Completing the square for H₄³⁺ as a kite

Nuclei 1,2 (charge 1) are at height z = 0, 0.75 from the z axis, at azimuths 0° and 180°; nucleus 3 (charge 1) is at (0,0,1.65); nucleus 4 (charge 1) is at (0,0,−0.9). They are held fixed. An electron in ℝ³, at distances r₁, …, r₄ from them, has H = −½Δ − 1/r₁ − 1/r₂ − 1/r₃ − 1/r₄ in atomic units. We bound its ground energy E from below by an inequality that holds point by point.

Bounds are rounded outwards (lower ones down, upper ones up). Gaps, and the percentages of them closed, come from the printed numbers.

For any real vector field F, ‖∇ψ + Fψ‖² ≥ 0 shows that E is at least the infimum of W = V + ½div F − ½|F|², V being H's potential. With unit vectors uᵢ pointing away from the nuclei, div uᵢ = 2/rᵢ. So F = u₁ + u₂ + u₃ + u₄ cancels V exactly, but reaches |F| = 4 far away and proves only E ≥ −8.

The point group C₂v makes the sites within {1,2} equivalent. The distances are
site | to 1 | to 2 | to 3 | to 4
1 | 0 | 1.5 | 1.81 | 1.17
3 | 1.81 | 1.81 | 0 | 2.55
4 | 1.17 | 1.17 | 2.55 | 0

Keep those cusps but let F = Σ fᵢuᵢ weaken with tᵢ = rᵢ/(rᵢ + 1.2). Then V + ½div F = Σ [(fᵢ − Zᵢ)/rᵢ + ½uᵢ·∇fᵢ], Zᵢ being the charges. Tuning the coefficients, and then searching among round ones nearby, gives
f₁ = 1 − 2.1t₁ − 1.3t₁² + 0.6t₁t₂ + 2t₁t₃ + 1.5t₁t₄,
f₃ = 1 − 0.8t₃ − 1.7t₃² + 0.4t₃(t₁+t₂) − 0.3t₃t₄,
f₄ = 1 − 1.1t₄ − 2.3t₄² + 1.5t₄(t₁+t₂) − 0.6t₄t₃,
and the others by symmetry. Far away every t is 1, so Σ fᵢ = 2×1.7 + (−1) + 0 = 2.4 and W = −2.88. At some nearer points, in floating point, with W from the two rounded columns before it:
point | all tᵢ | all fᵢ | V + ½div F | ½F² | W
centroid | 0.39 0.39 0.55 0.48 | 0.78 0.78 0.14 0.36 | −2.552 | 0.178 | −2.730
midway 1–4 | 0.33 0.50 0.64 0.33 | 0.85 0.61 −0.06 0.67 | −2.445 | 0.142 | −2.587
midway 1–2 | 0.38 0.38 0.58 0.43 | 0.78 0.78 0.07 0.45 | −2.622 | 0.073 | −2.695
midway 1–3 | 0.43 0.54 0.43 0.60 | 0.75 0.58 0.43 0.24 | −2.264 | 0.449 | −2.713
midway 3–4 | 0.41 0.41 0.52 0.52 | 0.76 0.76 0.23 0.30 | −2.477 | 0.283 | −2.760
At a nucleus W stays finite, but can depend on the direction of approach: −2.58 ± 0.20 at 1, −2.74 ± 0.15 at 3 and −2.44 ± 0.26 at 4. The lowest value that a search finds is −2.907, at the distances 1.1, 1.1, 2.0, 0.98 from the nuclei. Points prove nothing between them, so interval arithmetic covers space, up to symmetry, with about 60000 boxes, and proves W ≥ −2.91 in all of them and beyond. Hence E ≥ −2.91.

W is concave in the coefficients, so tuning them is a convex problem. The proved floors below come from unrounded coefficients, tuned with a penalty on their size and a margin far away to spare boxes; the last column is the optimum without those, on sample points and uncertified. If ten million boxes give no proof, the penalty is raised, and the table counts only the last try. Gaps are measured from the top of −2.7642 ≤ E ≤ −2.7625, which 15 Sturmian shells give in 2.5 s.
terms in fᵢ | coefficients | E ≥ | gap/(−E) | boxes | time | optimum
tᵢ | 3 | −4.58 | 66% | 2000 | 0.1 s | −4.56
up to tᵢ² | 6 | −3.72 | 35% | 6000 | 0.5 s | −3.67
up to tᵢ⁴ | 12 | −3.28 | 19% | 60000 | 0.6 s | −3.25
up to tᵢ², tᵢtⱼ | 13 | −2.841 | 2.8% | 900000 | 2.4 s | −2.832
up to tᵢ³, tᵢtⱼ | 16 | −2.794 | 1.1% | 2000000 | 5.8 s | −2.793
up to tᵢ⁴, tᵢtⱼ, tᵢ²tⱼ, tᵢtⱼ² | 33 | −2.784 | 0.78% | 2000000 | 5.8 s | −2.776

From the optimum −3.67, two more powers of tᵢ close 46% of the gap, and the products tᵢtⱼ instead close 92%. Leaving out one product and its symmetric partners lowers the optimum −2.832 to −2.929 for t₁t₃ (1.81 apart), −2.918 for t₁t₄ (1.17 apart), −2.899 for t₃t₄ (2.55 apart) and −2.861 for t₁t₂ (1.5 apart).